Replacing the long-range repulsion in 6-vinylfulvene by a short-range lower bound

The molecule is C₈H₈, with the SMILES C=CC=C1C=CC=C1. Its eight carbons, numbered in that order, have one π orbital each, and the eight bonds are 1–2–…–8 and 4–8. The Hamiltonian is H = −Σ tᵢⱼhᵢⱼ + U Σ nᵢ↑nᵢ↓ + Σ Vᵢⱼ(nᵢ − 1)(nⱼ − 1), where hᵢⱼ = Σσ (c†ᵢσ cⱼσ + h.c.) hops along a bond. The hopping tᵢⱼ is 2.2 eV on 2–3, 4–5, 4–8 and 6–7, and 2.6 eV on the other bonds, with U = 11.26 eV. The geometry is idealized as flat, with bonds of 1.4 Å, regular rings, radial bonds from the rings and 120° angles in the chains; 1–2–3–4 and 2–3–4–8 are trans. The last sum has each pair of atoms once. At r Å apart, Vᵢⱼ is Ohno's form U/√(1 + (Ur/14.4)²) rounded to 0.01 eV, which at the shortest distances gives 7.59 eV at 1.40 Å, 5.54 eV at 2.265 Å and 5.25 eV at 2.425 Å.

E₀ is the lowest energy of this finite Pariser–Parr–Pople model with eight π electrons. How much of the repulsion can a short-range model keep, while staying below it as an operator?

Bounds are rounded outwards (lower ones down, upper ones up), and the uniform repulsion W is rounded down. Errors come from the printed numbers.

Up to one-body terms the repulsion is ½Σᵢⱼ Vᵢⱼnᵢnⱼ, with Vᵢᵢ = U. Its rows are:
atom 1: 11.26, 7.59, 5.25, 3.67, 3.19, 2.47, 2.36, 2.83
atom 2: 7.59, 11.26, 7.59, 5.25, 4.51, 3.22, 2.98, 3.64
atom 3: 5.25, 7.59, 11.26, 7.59, 5.14, 3.75, 3.75, 5.14
atom 4: 3.67, 5.25, 7.59, 11.26, 7.59, 5.54, 5.54, 7.59
atom 5: 3.19, 4.51, 5.14, 7.59, 11.26, 7.59, 5.54, 5.54
atom 6: 2.47, 3.22, 3.75, 5.54, 7.59, 11.26, 7.59, 5.54
atom 7: 2.36, 2.98, 3.75, 5.54, 5.54, 7.59, 11.26, 7.59
atom 8: 2.83, 3.64, 5.14, 7.59, 5.54, 5.54, 7.59, 11.26

Put xᵢ = nᵢ − ρᵢ, with ρ = (0.98, 1, 0.94, 0.98, 1.05, 1, 1, 1.05) rounded from the density of H's numerical ground state, so that Σxᵢ = 0; all eigenvalues below are on such neutral vectors. If V − W is positive semidefinite on them, dropping ½x·(V − W)x can only lower the energy. This is Onsager's argument, and it leaves the repulsion W and a one-body potential. The simpler model's ground state, tried in the full H, also gives an upper bound. A uniform on-site W can be as large as V's least eigenvalue, 1.998 eV, whose charge pattern is (0.05, −0.26, 0.42, −0.68, 0.41, −0.17, −0.06, 0.29). With W = 1.99 eV, the dropped term's mean in H's numerical ground state is spread over V's eigenvectors as follows.

eigenvalue v | ⟨x²⟩ along it | ½(v − 1.99)⟨x²⟩
1.998 | 0.6490 | 0.003
2.386 | 0.7130 | 0.141
2.889 | 0.5521 | 0.248
4.326 | 0.5269 | 0.615
6.966 | 0.1650 | 0.411
7.939 | 0.2388 | 0.710
15.924 | 0.0823 | 0.573

A small semidefinite program then chooses, for each of two ranges, a W that is positive semidefinite on neutral vectors and makes that mean nearly least, and V − W ⪰ 0 is checked exactly after rounding. The table has each entry where some W isn't 0.

atom or pair | V | W on-site | W up to one bond
1 | 11.26 | 6.02 | 6.28
2 | 11.26 | 0.70 | 3.53
3 | 11.26 | 3.48 | 3.21
4 | 11.26 | 0.84 | 3.87
5 | 11.26 | 3.00 | 5.23
6 | 11.26 | 1.62 | 5.29
7 | 11.26 | 2.44 | 5.31
8 | 11.26 | 2.78 | 5.04
1–2 | 7.59 | 0 | 1.55
2–3 | 7.59 | 0 | 0.53
3–4 | 7.59 | 0 | 0.85
4–5 | 7.59 | 0 | 1.29
4–8 | 7.59 | 0 | 1.29
5–6 | 7.59 | 0 | 1.91
6–7 | 7.59 | 0 | 1.68
7–8 | 7.59 | 0 | 1.88

Each interacting model's energy is certified by Cholesky factorization in every spin sector, in about 7.6 s. The best determinant found gives −16.357 eV, which is 1.237 eV above the last row's upper bound. Errors are measured from that bound, as shares of this correlation energy.

W | largest eigenvalue of V − W | dropped term's mean in H's state | Σ⟨nᵢ↑nᵢ↓⟩ in the simpler model | E₀ ≥ | E₀ ≤ | lower bound's error
none (Hartree) | 15.92 | 5.614 | 2.01 | −24.460 | −16.179 | 555%
uniform on-site | 13.93 | 2.701 | 1.74 | −20.752 | −16.997 | 255%
on-site | 13.21 | 1.891 | 1.64 | −19.823 | −17.133 | 180%
up to one bond | 8.96 | 0.836 | 1.56 | −18.516 | −17.493 | 75%
all of V | 0.00 | 0.000 | 1.47 | −17.595 | −17.594 | –

Cutting V off in the fluctuations x, while keeping the one-body potential, isn't safe. Taking U alone or U and the bonds' Vᵢⱼ as W leaves least eigenvalues of −9.26 and −10.29 eV in V − W, and gives energies of about −10.097 and −19.095 eV, the first of which is above E₀.